Pairing of 6 active spin-½ fermions in an evenly spaced ladder of 6-fold levels: quasi-spin bounds

The model keeps five levels at ε = 0, 1, 2, 3, 4 (in model units), with room for Ω = 3, 3, 3, 3, 3 time-reversed pairs. All 6 spin-½ fermions are paired (seniority 0). With p_j pairs in level j, and S₊ = Σ S_j₊ creating a pair in any state,
H = 2 p₂ + 4 p₃ + 6 p₄ + 8 p₅ − G S₊S₋, G = 0.8.
Bound the lowest energy E in this sector.

Bounds are rounded outwards (lower ones down, upper ones up), and the terms that go into them to the safe side. Gaps come from the printed numbers, unless stated otherwise.

The levels are quasi-spins 3/2, 3/2, 3/2, 3/2, 3/2, with S_j₊S_j₋ = p_j(Ω_j − p_j + 1). The Fermi sea p = (3, 0, 0, 0, 0) gives E ≤ 0 − 0.8·(3·1) = −2.4. The total quasi-spin is ≤ 15/2, so its Casimir gives S₊S₋ ≤ 3·13 = 39 and E ≥ 0 − 0.8·39 = −31.2. The state φ that attains 39 fills each level to 1/5, and has energy (1/5)·60 − 31.2 ≤ −19.20.

Cooper pairs as bosons. Since p_j ≥ S_j₊S_j₋/Ω_j, Cauchy–Schwarz shows that each pair has at least the energy z, for any z < 0 with G Σ Ω_j/(2ε_j − z) ≤ 1. At z = −8.656 that sum is 0.8·(3/8.656 + 3/10.656 + 3/12.656 + 3/14.656 + 3/16.656) < 1, so E ≥ 3·(−8.656) ≥ −25.97.

Schur complement. The state φ draws 3 of 15 places without replacement, so its energy variance is (3·12/14)·[360/15 − (60/15)²] ≤ 20.572. Orthogonal to φ the quasi-spin is ≤ 13/2, so S₊S₋ ≤ 2·12 and H ≥ 0 − 0.8·24 = −19.2. The lower root of (−19.2 − E)(−19.2 − E) = 20.572 gives E ≥ −23.74.

Two-level pieces. Write H as a sum of four pieces, each with one step of the spectrum and a share of G, so that E is at least the sum of their minima. With q pairs above level k, a piece is tridiagonal in q, for two quasi-spins that Perron–Frobenius makes maximal.
k | piece | quasi-spins | q | lowest ≥
1 | 2 q − 0.24 S₊S₋ | 3/2, 6 | 0 to 3 | −5.124
2 | 2 q − 0.248 S₊S₋ | 3, 9/2 | 0 to 3 | −6.764
3 | 2 q − 0.2 S₊S₋ | 9/2, 3 | 0 to 3 | −6.118
4 | 2 q − 0.112 S₊S₋ | 6, 3/2 | 0 to 3 | −3.767
Piece 1 has diagonal (−0.72, −1.84, −2, −1.2) and off-diagonal −0.24·(6, √88, √90). Shifted by 5.124, its pivots are 4.40, 2.81, 1.32, 0.0032 > 0.
Piece 2 has diagonal (−2.976, −2.712, −1.456, 0.792) and off-diagonal −0.248·(√108, √160, √126). Shifted by 6.764, its pivots are 3.79, 2.30, 1.03, 0.0072 > 0.
Piece 3 has diagonal (−4.2, −2.4, 0.2, 3.6) and off-diagonal −0.2·(√126, √160, √108). Shifted by 6.118, its pivots are 1.92, 1.09, 0.448, 0.072 > 0.
Summing all four, E ≥ −21.78.

Barta. No off-diagonal element of H is positive, so E is at least the least local energy Hψ/ψ of any ψ > 0. With the amplitude Π x_j^p_j on each placement of the 3 pairs, Hψ/ψ = Σ 2ε_j p_j − G[3 + (Σ p_j/x_j)(Σ (Ω_j − p_j) x_j)]. For x = 1, 0.812, 0.684, 0.591, 0.52, the five lowest of the 35 fillings p and the highest are
(0, 3, 0, 0, 0): 6 − 0.8·(3 + 3.6946·8.385) ≥ −21.184
(3, 0, 0, 0, 0): 0 − 0.8·(3 + 3·7.821) ≥ −21.171
(0, 0, 3, 0, 0): 12 − 0.8·(3 + 4.386·8.769) ≥ −21.169
(0, 0, 0, 3, 0): 18 − 0.8·(3 + 5.0762·9.048) ≥ −21.144
(0, 0, 0, 0, 3): 24 − 0.8·(3 + 5.7693·9.261) ≥ −21.144
(1, 0, 0, 0, 2): 16 − 0.8·(3 + 4.8462·8.781) ≥ −20.444
So E ≥ −21.184.

The projected BCS state (S₁₊ + 0.82 S₂₊ + 0.69 S₃₊ + 0.59 S₄₊ + 0.52 S₅₊)³|0⟩/3! has a squared norm of about 73.5, the t³ coefficient of (1 + t)³ (1 + 0.6724 t)³ (1 + 0.4761 t)³ (1 + 0.3481 t)³ (1 + 0.2704 t)³. It has ⟨p⟩ ≈ 0.994, 0.728, 0.543, 0.410, 0.325 and, from unrounded values, Σ 2ε_j⟨p_j⟩ ≤ 8.69122 and ⟨S₊S₋⟩ ≥ 36.976, so E ≤ 8.69122 − 0.8·36.976 ≤ −20.8895. Barta's least and greatest local energies Hψ/ψ for a converged ψ > 0 (35 components, 10 ms) give −20.8909 ≤ E ≤ −20.8908, with ⟨p⟩ ≈ 0.994, 0.732, 0.543, 0.412, 0.320. That upper bound is a gain of 18.4908 on the sea, of which this projected state misses 0.0070%.

The column G = 0.8 gives the gap from each lower bound above to −20.8908, as a share of that gain. The other two use their own gains, and retuned, unrounded bounds.
method | G = 0.2 | G = 0.8 | G = 3.2 | time
Casimir | 623% | 56% | 11% | <1 ms
bosons | 175% | 27% | 7.3% | 0.1 s
Schur | 511% | 15% | 0.13% | <1 ms
two-level pieces | 99% | 4.8% | 0.24% | 50 ms
Barta | 54% | 1.6% | 0.069% | 20 ms